The Hartree–Fock weight in H₂BS, from energy moments

H₂BS is planar (yz), with B–S in that order along the twofold axis z. It has B–H = 1.21 Å, B–S = 1.73 Å and ∠HBS = 120°. Ĥ is the Coulomb Hamiltonian of 9 electrons (14 more are frozen) in 9 orbitals: 6a₁² 2b₂² 7a₁² 2b₁² 3b₂¹ of Hartree–Fock (ROHF) in cc-pVDZ, and the 4 virtual combinations closest to the STO-3G space. Its rounded integrals define a finite-basis problem, not the continuum one. Energies are in mEh, with totals counted from E(ROHF) = −423.372 Eh. The spin-averaged Fock levels are 6a₁ −665, 2b₂ −521 (50% on H), 7a₁ −486 (59% on S), 2b₁ −411 (86% on S), 3b₂ −210 (95% on S), 3b₁ 212 (87% on B), 8a₁ 527 (56% on B), 9a₁ 630 (55% on B) and 4b₂ 680 (53% on B). Percentages are uncertified weights of orbitals on sets of like atoms and, below, of vectors in excitations i → a of the ROHF determinant (only the largest are listed).

ψ is the lowest of 2252 ²B₂ states (in C₂v), with energy E₀. Bound w = |⟨Φ|ψ⟩|², for the ROHF determinant Φ, from its Lanczos coefficients a_k (diagonal) and b_k, which encode its energy moments, and a sharp floor under the second level. Bounds are rounded outwards. Widths are taken from the printed bounds; other table entries, intermediate steps and diagnostics use unrounded values.

As exceptions, (V/D)², the share of the variance and the share of the slack come from the printed numbers.

The second ²B₂ level (70% 2b₂ → 3b₂), rounded down, is β = 140. A verified Cholesky factorization of Ĥ − β plus a rank-one term proves that only ψ lies below it (this step needs the whole matrix, and is not timed below). So w is Φ's whole weight below 140. These are the heaviest excitations in ψ, each with the norm V and mean energy D of its part of ĤΦ, and the first-order weight (V/D)² (all uncertified):
excitation | coupling V | energy D | (V/D)² | weight in ψ
2b₁ → 3b₁ | 10 | 325 | 0.00095 | 0.0052
7a₁ 2b₁ → 3b₁ 8a₁ | 87 | 1198 | 0.0053 | 0.0049
2b₂ 2b₁ → 3b₂ 3b₁ | 26 | 468 | 0.0031 | 0.0045
2b₂ → 3b₂ | 0 | – | 0 | 0.0042
2b₁² → 3b₁² | 53 | 1012 | 0.0027 | 0.0031

Their V² make up 15% of the variance, b₁² = 276.94². With a₁ = 0, Cantelli's inequality gives w ≥ 140²/(140² + 276.94²) ≈ 0.203. Next, a₂ = 1613.46, so the Ritz values are 806.73 ∓ √(806.73² + 276.94²) = −46.21 and 1659.67. As E₀ is below the first, averaging (Ĥ − 1659.67)² in Φ gives w ≤ (276.94² + 1659.67²)/1705.88² ≈ 0.973 (Gauss). For the other side, the pivots of the Lanczos matrix minus β start from d₁ = −140, with d₂ = 1613.46 − 140 + 276.94²/140 = 2021.3. Closing the chain with a* = β + b₂²/d₂ = 140 + 563.71²/2021.3 = 297.2 makes β an eigenvalue, with the levels −87.6, 140 and 1858.3 (Gauss–Radau) and the lowest eigenvector (1, −0.3164, 0.4634). No spectrum with these moments has less weight below β (Chebyshev–Markov–Stieltjes), so w ≥ 1/(1 + 0.3164² + 0.4634²) ≈ 0.760.

Repeating this for 10 steps (43 ms to find a_k and b_k), the lowest levels also enclose E₀ (Lehmann, Ritz). The last column uses the uncertified w = 0.94966:
k | a_k | b_k | d_k | a* | E₀ ≥ | E₀ ≤ | w ≥ | w ≤ | width/(1 − w)
1 | 0 | 277 | −140 | −408 | −547.9 | 0 | 0.203 | 1 | 16
2 | 1613 | 564 | 2021 | 297 | −87.7 | −46.2 | 0.760 | 0.973 | 4.2
3 | 2583 | 1344 | 2286 | 930 | −59.8 | −49.7 | 0.901 | 0.968 | 1.3
4 | 2839 | 1748 | 1909 | 1741 | −55.4 | −50.9 | 0.930 | 0.965 | 0.70
5 | 3779 | 1966 | 2038 | 2037 | −53.9 | −51.6 | 0.941 | 0.962 | 0.42
6 | 3808 | 2187 | 1770 | 2842 | −53.5 | −52.1 | 0.945 | 0.959 | 0.28
7 | 4411 | 1884 | 1569 | 2403 | −53.28 | −52.56 | 0.9467 | 0.9553 | 0.17
8 | 4502 | 2251 | 2099 | 2555 | −53.18 | −52.78 | 0.9478 | 0.9531 | 0.11
9 | 4639 | 2200 | 2084 | 2462 | −53.13 | −52.91 | 0.9484 | 0.9517 | 0.066
10 | 4596 | 2005 | 2134 | 2024 | −53.09 | −52.97 | 0.9489 | 0.9509 | 0.040

At k = 3, 73% of the slack is in the lower bound, whose spectrum puts 0.071 at 140. The true second level has 0.012, and the heaviest excited levels have 0.012 at 140 (70% 2b₂ → 3b₂), 0.0028 at 225 (74% 2b₁ → 3b₁) and 0.0026 at 290 (75% 2b₁ → 3b₁), uncertified. Lowering β to 43 or −14 would leave w ≥ 0.759 or 0.345. Knowing E₀ = −53.04 would give Eckart's w ≥ 140/193.04 ≈ 0.725, and Gordon's w ≤ 1/(1 + (53.04/276.94)²) ≈ 0.965, and then [0.931, 0.960] at k = 2, [0.944, 0.956] at k = 3 and [0.9474, 0.9529] at k = 4.

Varying B–S, with new orbitals each time:
B–S | b₁ | a₂ | b₂ | β | w ≥ (Cantelli) | w at k = 2 | w later | heaviest excitation
1.50 Å | 287 | 1679 | 628 | 149 | 0.212 | [0.745, 0.974] | [0.9452, 0.9487] at k = 9 | 0.65% 2b₂ → 3b₂
1.73 Å | 277 | 1613 | 564 | 140 | 0.203 | [0.760, 0.973] | [0.9484, 0.9517] at k = 9 | 0.52% 2b₁ → 3b₁
2.00 Å | 271 | 1528 | 533 | 145 | 0.221 | [0.774, 0.972] | [0.9490, 0.9533] at k = 8 | 0.75% 7a₁ 2b₁ → 3b₁ 8a₁
2.30 Å | 269 | 1442 | 542 | 142 | 0.217 | [0.750, 0.969] | [0.9395, 0.9442] at k = 8 | 1.5% 7a₁² → 8a₁²
2.80 Å | 268 | 1352 | 587 | 77 | 0.076 | [0.533, 0.965] | [0.8954, 0.8997] at k = 11 | 4.8% 7a₁² → 8a₁²